Closed-form bounds for a 15-site piece of the square lattice in the Hubbard model

The sites, with one orbital each, lie on a square grid:

     1   2
 3   4   5   6   7   8
     9  10  11  12  13
        14  15

The 20 nearest-neighbour bonds are 1–2, 3–4–5–6–7–8, 9–10–11–12–13, 14–15, 1–4, 2–5, 4–9, 5–10, 6–11, 7–12, 8–13, 10–14 and 11–15. The Hamiltonian is H = −t Σ hᵢⱼ + U Σ nᵢ↑nᵢ↓, where hᵢⱼ = Σσ (c†ᵢσ cⱼσ + h.c.) hops along a bond. Here t = 1 and U = 8, so energies are in units of t.

We bracket E₀, the lowest energy of this finite lattice model with 15 electrons, from the bond graph and its spectrum. Working figures are rounded, while bounds come from interval arithmetic.

Bounds are rounded outwards (lower ones down, upper ones up), and working figures to the nearest. Gaps and percentages come from the printed bounds.

The graph is bipartite, with the eight sites 1, 3, 5, 7, 9, 11, 13 and 14 on one sublattice and seven on the other, so by Lieb's theorem the ground state has spin 1/2. Its adjacency matrix A has one zero eigenvalue, and the others are ±x, where y = x² solves y⁷ − 20y⁶ + 138y⁵ − 410y⁴ + 542y³ − 322y² + 80y − 6 = 0. So x = 3.0267, 2.2937, 1.7952, 1.0950, 0.7917, 0.6331 and 0.3581. Dropping the repulsion gives E₀ ≥ −2Σx ≥ −19.988.

At half filling the repulsion equals 4Σ(nᵢ − 1)². Give each site all of its repulsion and half of each hop. Its d neighbours act as one orbital with hopping √d/2, so that star's lowest energy is 2 − √(4 + d). With one of degree 1, seven of degree 2, three of degree 3 and four of degree 4, E₀ ≥ −0.2361 − 7×0.4495 − 3×0.6458 − 4×0.8285 = −8.6340.

Langer and Mattis's bound splits H − 30 by spin, into two copies of Tσ + 2Σsᵢ(nᵢσ − ½), where Tσ is one spin's hopping and sᵢ = 2nᵢ,−σ − 1 = ±1 is conserved. With s the diagonal matrix of those signs, each is at least −½tr√(A² + 4 − 2(As + sA)). Changing sign on one sublattice reverses only the last term, so by concavity it can be dropped:
E₀ ≥ 30 − tr√(A² + 4) ≈ 30 − 2(3.6278 + 3.0432 + 2.6875 + 2.2801 + 2.1510 + 2.0978 + 2.0318) − 2 = −7.8384, and the certified bound is E₀ ≥ −7.839.

Counting closed walks avoids the eigenvalues. From tr A² = 40, Jensen's inequality gives E₀ ≥ 30 − 15√(8/3 + 4) ≥ −8.730. The graph has 20 bonds, 40 two-bond paths, 78 three-bond paths, 19 three-armed stars, six 4-cycles, 28 tailed 4-cycles and five 6-cycles, so tr A⁴ = 2×20 + 4×40 + 8×6 = 248 and tr A⁶ = 2×20 + 12×40 + 6×78 + 12×19 + 48×6 + 12×28 + 12×5 = 1900. The Gauss rule with these moments of y = x² has nodes at the roots of 530y² − 4645y + 3624, 0.866 and 7.898, with weights 11.159 and 3.841. It can only overestimate √(y + 4), whose fourth derivative is negative, so E₀ ≥ −7.865, which recovers 97% of the 0.891 that Jensen lost.

For upper bounds, let the two spins fill the negative levels of −A with opposite staggered potentials ±Δ. At Δ = 3.7, with ω = √(x² + Δ²), each eigenvalue ±x contributes −x²/ω to the hopping energy and Δ/ω to the total staggered moment.

x | eigenvalues | ω | x²/ω | Δ/ω
3.0267 | 2 | 4.7803 | 1.9164 | 0.7740
2.2937 | 2 | 4.3533 | 1.2085 | 0.8499
1.7952 | 2 | 4.1125 | 0.7836 | 0.8997
1.0950 | 2 | 3.8586 | 0.3107 | 0.9589
0.7917 | 2 | 3.7838 | 0.1657 | 0.9779
0.6331 | 2 | 3.7538 | 0.1068 | 0.9857
0.3581 | 2 | 3.7173 | 0.0345 | 0.9953
0.0000 | 1 | 3.7000 | 0.0000 | 1.0000

The hopping energy is −9.0524, and the moment per site is m = 0.92552. Each site's double occupancy is (1 − mᵢ²)/4, and uneven moments only lower the total, so this spin-density wave's repulsion is at most 30(1 − m²) ≈ 4.3024, and E₀ ≤ −4.750. A self-consistent unrestricted determinant reaches −4.767, with |n↑ − n↓| = 0.97 (3), 0.94 (1, 2, 8, 9, 13, 14, 15), 0.92 (6, 7, 12) and 0.89 (4, 5, 10, 11) on the sites in brackets.

A product of singlets puts the two-electron ground state on 2–5, 3–4, 6–11, 7–12, 8–13, 9–10 and 14–15 (4 − √20 = −0.4721 each), and leaves one electron on site 1. The other 13 bonds average to zero, so E₀ ≤ −3.304.

With the unrestricted determinant, −7.839 ≤ E₀ ≤ −4.767, a gap of 64% of that state's binding energy from separate sites. Redoing the closed-form constructions at other U gives:

U | E₀ ≥ | ≤ spin-density wave | ≤ product of singlets | gap to the best of these
0.5 | −18.359 | −18.120 | −12.358 | 1.3%
1 | −16.956 | −16.270 | −10.930 | 4.2%
2 | −14.682 | −12.819 | −8.652 | 15%
4 | −11.498 | −8.428 | −5.798 | 36%
16 | −4.605 | −2.466 | −1.723 | 87%